A donor off centre in a square quantum well in a magnetic field

An electron between hard walls at z = 0 and 0.25 has H = ½(p + A)² − 1/r, with r measured from z = 0.03125 on the axis, and A = 2.5(−y, x), in effective atomic units. In the continuum, enclose E, the lowest level with L_z = 0, measured from 8π² + 2.5.

Bounds are rounded outwards (lower ones down, upper ones up), with the costs Δ rounded down, and θ and the lowest K up. Percentages come from the printed bounds, and the one after “at most” is rounded up.

With ρ the distance in the plane, 1/r ≤ 1/ρ, and dropping the diamagnetic term gives the two-dimensional level n = 1/2, E ≥ −2 − 2.5, the last term being B(L_z − 1)/2.

Subband n is sin(nπz/0.25). The next six subbands, 2, 3, 4, 5, 6 and 7, cost 3, 8, 15, 24, 35 and 48 times 8π² more than the lowest, or at least Δ = 236, 631, 1184, 1894, 2763 and 3789. Hydrogen's ground state and the diamagnetic inequality give ⟨1/r⟩ ≤ √(2⟨K⟩) for the whole kinetic energy K. The ratio of that bound to K's excess over the threshold falls as K grows. So in the higher subbands it is greatest at their lowest K, about 319, where it's √638/236 ≤ θ = 0.11. So 0.89Δ is left after the attraction. Let V(ρ) be the elements of 1/r from the lowest subband, with V₁ the diagonal one. Keeping that subband alone, the planar well of depth V₁ bounds E from above. Completing a square with each higher subband's remaining cost gives the deeper well W = V₁ + ΣV²/(0.89Δ), which bounds it from below. The table shows three of the V. Its W sums five, unrounded, and charges the rest of the variance to the sixth Δ.
ρ | 1/ρ | V₁ | V to 2 | V to 3 | V to 4 | variance of 1/r | W | 0.94/ρ − 0.23 + 3.125ρ²
0.01 | 100 | 15.7 | 11 | 7.7 | 5.3 | 230 | 16.4 | 93.8
0.02 | 50.0 | 13.7 | 7.8 | 4.2 | 2.3 | 86 | 14.0 | 46.8
0.03 | 33.3 | 12.4 | 5.9 | 2.5 | 1.1 | 43 | 12.5 | 31.1
0.05 | 20.0 | 10.4 | 3.7 | 0.98 | 0.24 | 15 | 10.5 | 18.6
0.08 | 12.5 | 8.37 | 2.1 | 0.21 | 0.0059 | 4.3 | 8.39 | 11.5
0.1 | 10.0 | 7.37 | 1.5 | 0.040 | −0.010 | 2.1 | 7.38 | 9.20
0.2 | 5.00 | 4.48 | 0.36 | −0.054 | 0.0066 | 0.13 | 4.48 | 4.60
0.4 | 2.50 | 2.42 | 0.059 | −0.014 | 0.0033 | 0.0037 | 2.42 | 2.62
0.7 | 1.43 | 1.41 | 0.012 | −0.0032 | 8.5e-4 | 1.5e-4 | 1.41 | 2.64
1 | 1.00 | 0.995 | 0.0041 | −0.0011 | 3.1e-4 | 1.9e-5 | 0.995 | 3.84
The last column is proved to exceed W, so E ≥ −2.5 + 0.23 − 0.94²/(2·0.5²) ≥ −4.04. The mean squared separation along z is 0.0625·(43/192 − 0.5/π²) ≈ 0.01083, so far out V₁ ≈ 1/ρ − 0.00542/ρ³.

Fine staircases put V₁'s level between −2.73061 and −2.72670, so E ≤ −2.72670. All the V² add up to the variance of 1/r in the lowest subband, so W's sum can stop after a few terms, with the remainder charged to the next Δ:
terms | next Δ | lower | gap/binding | seconds
0 | 236 | −2.73627 | 0.35% | 0.4
1 | 631 | −2.73518 | 0.31% | 0.4
2 | 1184 | −2.73502 | 0.31% | 0.4
3 | 1894 | −2.73498 | 0.30% | 0.4
5 | 3789 | −2.73495 | 0.30% | 0.4
So one subband misses at most 0.31% of the binding energy, which is taken at the upper bound. The staircases' own error is 47% of the last gap.

The one-subband state has ⟨ρ⟩ ≈ 0.440 and ⟨V₁⟩ ≈ 3.07, and ⟨V²⟩/Δ is 0.82/236 ≈ 0.0035 for 2, 0.17/631 ≈ 2.7e-4 for 3, 0.069/1184 ≈ 5.8e-5 for 4, 0.025/1894 ≈ 1.3e-5 for 5 and 0.0066/2763 ≈ 2.4e-6 for 6 (uncertified).

Moving the donor (at the centre only odd n couple):
its z | θ | lower | upper | gap/binding
0.125 | 0.06 | −3.20967 | −3.20115 | 0.27%
0.09375 | 0.11 | −3.1393 | −3.1275 | 0.38%
0.0625 | 0.11 | −2.9568 | −2.9442 | 0.43%
0.03125 | 0.11 | −2.73495 | −2.72670 | 0.30%
0 | 0.11 | −2.53445 | −2.52925 | 0.21%
−0.0625 | 0.11 | −2.22489 | −2.22138 | 0.16%